Power iteration with two-sided bounds for two bosons and an impurity on a pentagon

The bonds ⟨ij⟩ are 1–2, 1–5, 2–3, 3–4, 4–5. Two bosons hop with amplitude −t and an impurity with −t′. Two bosons on one site have energy U, and each boson on the impurity's site adds V. Enclose the lowest eigenvalue E₀ for
  (a) t = 1; t′ = 3; U = 6; V = 1
  (b) t = 3; t′ = 4; U = 4; V = −4
  (c) t = 1; t′ = 4; U = 12; V = −4

Bounds are rounded outwards (lower ones down, upper ones up). Percentages come from the rounded numbers as printed.

(a) Let ψ depend on the particles' sites, in the order named. No off-diagonal element is positive, so by Perron–Frobenius some ground state is nonnegative and has every symmetry. Up to the site permutations (1 2 3 4 5) and (1 2)(3 5), and exchanging the bosons, the amplitudes (with their weights) are ψ₁ on [1,1,1] (5), ψ₂ on [1,1,2] (10), ψ₃ on [1,1,3] (10), ψ₄ on [1,2,1] (20), ψ₅ on [1,2,3] (20), ψ₆ on [1,2,4] (10), ψ₇ on [1,3,1] (20), ψ₈ on [1,3,2] (10), ψ₉ on [1,3,4] (20). The weight w counts the configurations that share an amplitude. H is symmetric for the squared norm Σ wψ², and ⟨H⟩ = Σ wψ(Hψ)/Σ wψ². On the amplitudes, H acts as
  (Hψ)₁ = 8ψ₁ − 6ψ₂ − 4ψ₄
  (Hψ)₂ = −3ψ₁ + 6ψ₂ − 3ψ₃ − 2ψ₄ − 2ψ₅
  (Hψ)₃ = −3ψ₂ + 3ψ₃ − 2ψ₅ − 2ψ₆
  (Hψ)₄ = −ψ₁ − ψ₂ − 2ψ₄ − 3ψ₅ − ψ₇ − ψ₈
  (Hψ)₅ = −ψ₂ − ψ₃ − 3ψ₄ − 3ψ₆ − ψ₇ − ψ₉
  (Hψ)₆ = −2ψ₃ − 6ψ₅ − 2ψ₉
  (Hψ)₇ = −ψ₄ − ψ₅ − 3ψ₈ − 4ψ₉
  (Hψ)₈ = −2ψ₄ − 6ψ₇ − 2ψ₉
  (Hψ)₉ = −ψ₅ − ψ₆ − 4ψ₇ − ψ₈ − 3ψ₉

For any positive ψ, E₀ lies between the least and the greatest ratio Hψ/ψ (Collatz–Wielandt), taken entry by entry. A well-chosen constant minus H amplifies the ground state. Apply 4 − H repeatedly, removing common factors. Each row gives valid bounds, rounded outwards, with the first entry that sets each, and the best are kept:
ψ | Hψ | least ratio | greatest ratio
(1, 1, 1, 1, 1, 1, 1, 1, 1) | (−2, −4, −4, −9, −10, −10, −9, −10, −10) | −10.0000 (ψ₅) | −2.0000 (ψ₁)
(6, 8, 8, 13, 14, 14, 13, 14, 14) | (−52, −48, −56, −109, −124, −128, −125, −132, −136) | −9.7143 (ψ₉) | −6.0000 (ψ₂)
(76, 80, 88, 161, 180, 184, 177, 188, 192) | (−516, −694, −704, −1383, −1572, −1640, −1673, −1768, −1836) | −9.5625 (ψ₉) | −6.7894 (ψ₁)
The last ψ has ⟨H⟩ = (−196080 − 555200 − 619520 − 4453260 − 5659200 − 3017600 − 5922420 − 3323840 − 7050240)/(28880 + 64000 + 77440 + 518420 + 648000 + 338560 + 626580 + 353440 + 737280) ≤ −9.0778.

Hence −9.5625 ≤ E₀ ≤ −9.0778, a gap of 5.3% of the trial energy's depth below the best unsymmetrized configuration (at 0). Numerically (uncertified) E₀ ≈ −9.1295, so the lower bound has 89% of the slack.

(b) Now
  (Hψ)₁ = −4ψ₁ − 8ψ₂ − 12ψ₄
  (Hψ)₂ = −4ψ₁ + 4ψ₂ − 4ψ₃ − 6ψ₄ − 6ψ₅
  (Hψ)₃ = −4ψ₂ − 6ψ₅ − 6ψ₆
  (Hψ)₄ = −3ψ₁ − 3ψ₂ − 8ψ₄ − 4ψ₅ − 3ψ₇ − 3ψ₈
  (Hψ)₅ = −3ψ₂ − 3ψ₃ − 4ψ₄ − 4ψ₆ − 3ψ₇ − 3ψ₉
  (Hψ)₆ = −6ψ₃ − 8ψ₅ − 6ψ₉
  (Hψ)₇ = −3ψ₄ − 3ψ₅ − 7ψ₇ − 4ψ₈ − 7ψ₉
  (Hψ)₈ = −6ψ₄ − 8ψ₇ − 6ψ₉
  (Hψ)₉ = −3ψ₅ − 3ψ₆ − 7ψ₇ − 3ψ₈ − 4ψ₉

Apply −H repeatedly:
ψ | Hψ | least ratio | greatest ratio
(1, 1, 1, 1, 1, 1, 1, 1, 1) | (−24, −16, −16, −24, −20, −20, −24, −20, −20) | −24.0000 (ψ₁) | −16.0000 (ψ₂)
(6, 4, 4, 6, 5, 5, 6, 5, 5) | (−128, −90, −76, −131, −101, −94, −130, −114, −107) | −22.8000 (ψ₈) | −18.8000 (ψ₆)
(128, 90, 76, 131, 101, 94, 130, 114, 107) | (−2804, −1848, −1530, −2838, −2109, −1906, −2811, −2468, −2265) | −21.9063 (ψ₁) | −20.1315 (ψ₃)
The last ψ has ⟨H⟩ = (−1794560 − 1663200 − 1162800 − 7435560 − 4260180 − 1791640 − 7308600 − 2813520 − 4847100)/(81920 + 81000 + 57760 + 343220 + 204020 + 88360 + 338000 + 129960 + 228980) ≤ −21.2958.

Hence −21.9063 ≤ E₀ ≤ −21.2958, a gap of 3.5% of the trial energy's depth below the best unsymmetrized configuration (at −4). Numerically E₀ ≈ −21.3172, so the lower bound has 96% of the slack.

(c) Now
  (Hψ)₁ = 4ψ₁ − 8ψ₂ − 4ψ₄
  (Hψ)₂ = −4ψ₁ + 12ψ₂ − 4ψ₃ − 2ψ₄ − 2ψ₅
  (Hψ)₃ = −4ψ₂ + 8ψ₃ − 2ψ₅ − 2ψ₆
  (Hψ)₄ = −ψ₁ − ψ₂ − 8ψ₄ − 4ψ₅ − ψ₇ − ψ₈
  (Hψ)₅ = −ψ₂ − ψ₃ − 4ψ₄ − 4ψ₆ − ψ₇ − ψ₉
  (Hψ)₆ = −2ψ₃ − 8ψ₅ − 2ψ₉
  (Hψ)₇ = −ψ₄ − ψ₅ − 5ψ₇ − 4ψ₈ − 5ψ₉
  (Hψ)₈ = −2ψ₄ − 8ψ₇ − 2ψ₉
  (Hψ)₉ = −ψ₅ − ψ₆ − 5ψ₇ − ψ₈ − 4ψ₉

Apply 7 − H repeatedly:
ψ | Hψ | least ratio | greatest ratio
(1, 1, 1, 1, 1, 1, 1, 1, 1) | (−8, 0, 0, −16, −12, −12, −16, −12, −12) | −16.0000 (ψ₄) | 0.0000 (ψ₂)
(15, 7, 7, 23, 19, 19, 23, 19, 19) | (−88, −88, −48, −324, −224, −204, −328, −268, −248) | −14.2609 (ψ₇) | −5.8666 (ψ₁)
(193, 137, 97, 485, 357, 337, 489, 401, 381) | (−2264, −1200, −1160, −6528, −4392, −3812, −6796, −5644, −5064) | −14.0749 (ψ₈) | −8.7591 (ψ₂)
The last ψ has ⟨H⟩ = −240165880/18150845 ≤ −13.2316.

Hence −14.0749 ≤ E₀ ≤ −13.2316, a gap of 9.1% of the trial energy's depth below the best unsymmetrized configuration (at −4). Numerically E₀ ≈ −13.3382, so the lower bound has 87% of the slack.